Coupled CH₃ and CD₃ tops in N-ethylmethylamine

In N-ethylmethylamine (SMILES CCNC), with the dihedral C–C–N–C near 180°, top 1 is a CH₃ on C and top 2 a CD₃ on N. Let φᵢ be top i's angle from the potential's minimum, right-handed about the bond that points out to it. With pᵢ = −i∂/∂φᵢ, yᵢ = 1 − cos 3φᵢ and sᵢ = sin 3φᵢ, the model on the torus is, in cm⁻¹,

H = 6.27p₁² + 3.7p₂² − 2.07p₁p₂ + 580y₁ + 571y₂ + 12y₁y₂ − 14s₁s₂.

The potential was fitted to MP2/def2-TZVP energies of relaxed structures (rms error 2 cm⁻¹), and the kinetic terms come from the moments of inertia; the rounded numbers define H. Each pᵢ is conserved modulo 3. Let E(σ₁,σ₂) be the lowest level with pᵢ ≡ σᵢ, and bound E(0,0), E(1,0), E(0,1), E(1,1) and E(1,−1) well enough to order them. All claims are about this model, not about experiment.

Bounds, including derived ones and the separated tops' levels, are rounded outwards (lower ones down, upper ones up), unless marked ≈. The percentage comes from the printed numbers.

First separate the tops, using −2.07p₁p₂ ≥ −1.035(p₁² + p₂²), 12y₁y₂ ≥ 0 and −14s₁s₂ ≥ −7(s₁² + s₂²). Then H ≥ h₁ + h₂, with h₁ = 5.235p₁² + 580y₁ − 7s₁² and h₂ = 2.665p₂² + 571y₂ − 7s₂². Plane waves with a bounded tail give their two lowest levels from below: h₁ has 112.651 and 331.941 for σ = 0, and 112.651 and 331.94 for σ = ±1; h₂ has 80.31 and 237.964 for σ = 0, and 80.31 and 237.964 for σ = ±1. The sum of the two tops' lowest levels bounds a sector's lowest level. The smaller sum with one top excited, β, bounds its next level.

In every sector the separable bound is 192.961, and β = 350.615.

Against the upper bound E(0,0) ≤ 218.786044 found below, this is 25.8 too low (12% of E(0,0), in 400 ms), whereas the product state closest to the last Ritz vector below gives E(0,0) ≤ 219.8, 1.0 higher. Switching on one coupling at a time (uncertified), −2.07p₁p₂ moves the level by −1.2 and leaves a slack of 23; 12y₁y₂ moves the level by 0.11 and leaves a slack of 0.11; −14s₁s₂ moves the level by −0.013 and leaves a slack of 2.4.

In waves with pᵢ = σᵢ + 3kᵢ, the diagonal is the kinetic energy plus 1163, and the elements for a step in (p₁, p₂) are −296 for ±(3, 0), −291.5 for ±(0, 3), 6.5 for ±(3, 3) and −0.5 for ±(3, −3). Keep |kᵢ| ≤ M. The Ritz vector's mean and variance, evaluated exactly, go into Temple's inequality with β. In the table it first beats the separable bound at M = 3, where it is 221.78 − 2715.2/(350.615 − 221.78) ≈ 200.7 for E(0,0). Differences between sectors are taken before the levels' bounds are rounded.

M | E(0,0) | E(1,0) − E(0,0) | E(0,1) − E(0,0) | E(1,1) − E(1,−1) | time
1 | no bound | no bound | no bound | no bound | 10 ms
2 | [79, 246] | [−175, 168] | [−171, 168] | [−182, 185] | 20 ms
3 | [200, 222] | [−23, 22] | [−23, 22] | [−26, 26] | 30 ms
4 | [217.1, 219.0] | [−2.1, 1.9] | [−2.3, 2.0] | [−2.6, 2.6] | 50 ms
5 | [218.699, 218.794] | [−0.11, 0.10] | [−0.14, 0.10] | [−0.16, 0.16] | 80 ms
6 | [218.7832, 218.7863] | [−0.0032, 0.0030] | [−0.0050, 0.0032] | [−0.006, 0.006] | 100 ms
7 | [218.785988, 218.786048] | [−4×10⁻⁵, 9×10⁻⁵] | [−0.00012, 0.00007] | [−0.00013, 0.00013] | 200 ms
8 | [218.786043, 218.786044] | [2.33×10⁻⁵, 2.49×10⁻⁵] | [−1.6×10⁻⁶, 0.9×10⁻⁶] | [−1.8×10⁻⁶, 1.8×10⁻⁶] | 200 ms
9 | [218.786043, 218.786044] | [2.4062×10⁻⁵, 2.4076×10⁻⁵] | [7.3×10⁻⁸, 9.7×10⁻⁸] | [−1.8×10⁻⁸, 1.8×10⁻⁸] | 300 ms
10 | [218.786043, 218.786044] | [2.4068×10⁻⁵, 2.4069×10⁻⁵] | [8.980×10⁻⁸, 8.996×10⁻⁸] | [−1.2×10⁻¹⁰, 1.2×10⁻¹⁰] | 300 ms
11 | [218.786043, 218.786044] | [2.4068×10⁻⁵, 2.4069×10⁻⁵] | [8.9915×10⁻⁸, 8.9916×10⁻⁸] | [−1.1×10⁻¹², 0] | 500 ms
12 | [218.786043, 218.786044] | [2.4068×10⁻⁵, 2.4069×10⁻⁵] | [8.9915×10⁻⁸, 8.9916×10⁻⁸] | [−5.519×10⁻¹³, −5.480×10⁻¹³] | 600 ms
13 | [218.786043, 218.786044] | [2.4068×10⁻⁵, 2.4069×10⁻⁵] | [8.9915×10⁻⁸, 8.9916×10⁻⁸] | [−5.4994×10⁻¹³, −5.4992×10⁻¹³] | 800 ms

The sign of E(1,0) − E(0,0) is fixed at M = 8, the sign of E(0,1) − E(0,0) is fixed at M = 9 and the sign of E(1,1) − E(1,−1) is fixed at M = 12. The last row's bounds also put E(1,0) − E(0,1) in [2.3978×10⁻⁵, 2.3979×10⁻⁵] and E(1,1) − E(1,0) in [8.9914×10⁻⁸, 8.9915×10⁻⁸], so the order in N-ethylmethylamine is E(0,0) < E(0,1) < E(1,0) < E(1,1) < E(1,−1). The splitting E(1,0) − E(0,0) is 721.54 to 721.58 kHz. For independent tops the splittings would add; here the mean of E(1,±1) departs from that by an amount in [−7.40×10⁻¹³, −7.39×10⁻¹³]. Alone, and uncertified, −2.07p₁p₂ would make E(1,1) − E(1,−1) equal to −7.0×10⁻¹³, and −14s₁s₂ to 4.9×10⁻¹⁸.

Gaps and ratios use the printed bounds unless stated. Intermediate decimals and uncertified values are each rounded from full precision. The conclusions use the row M = 13.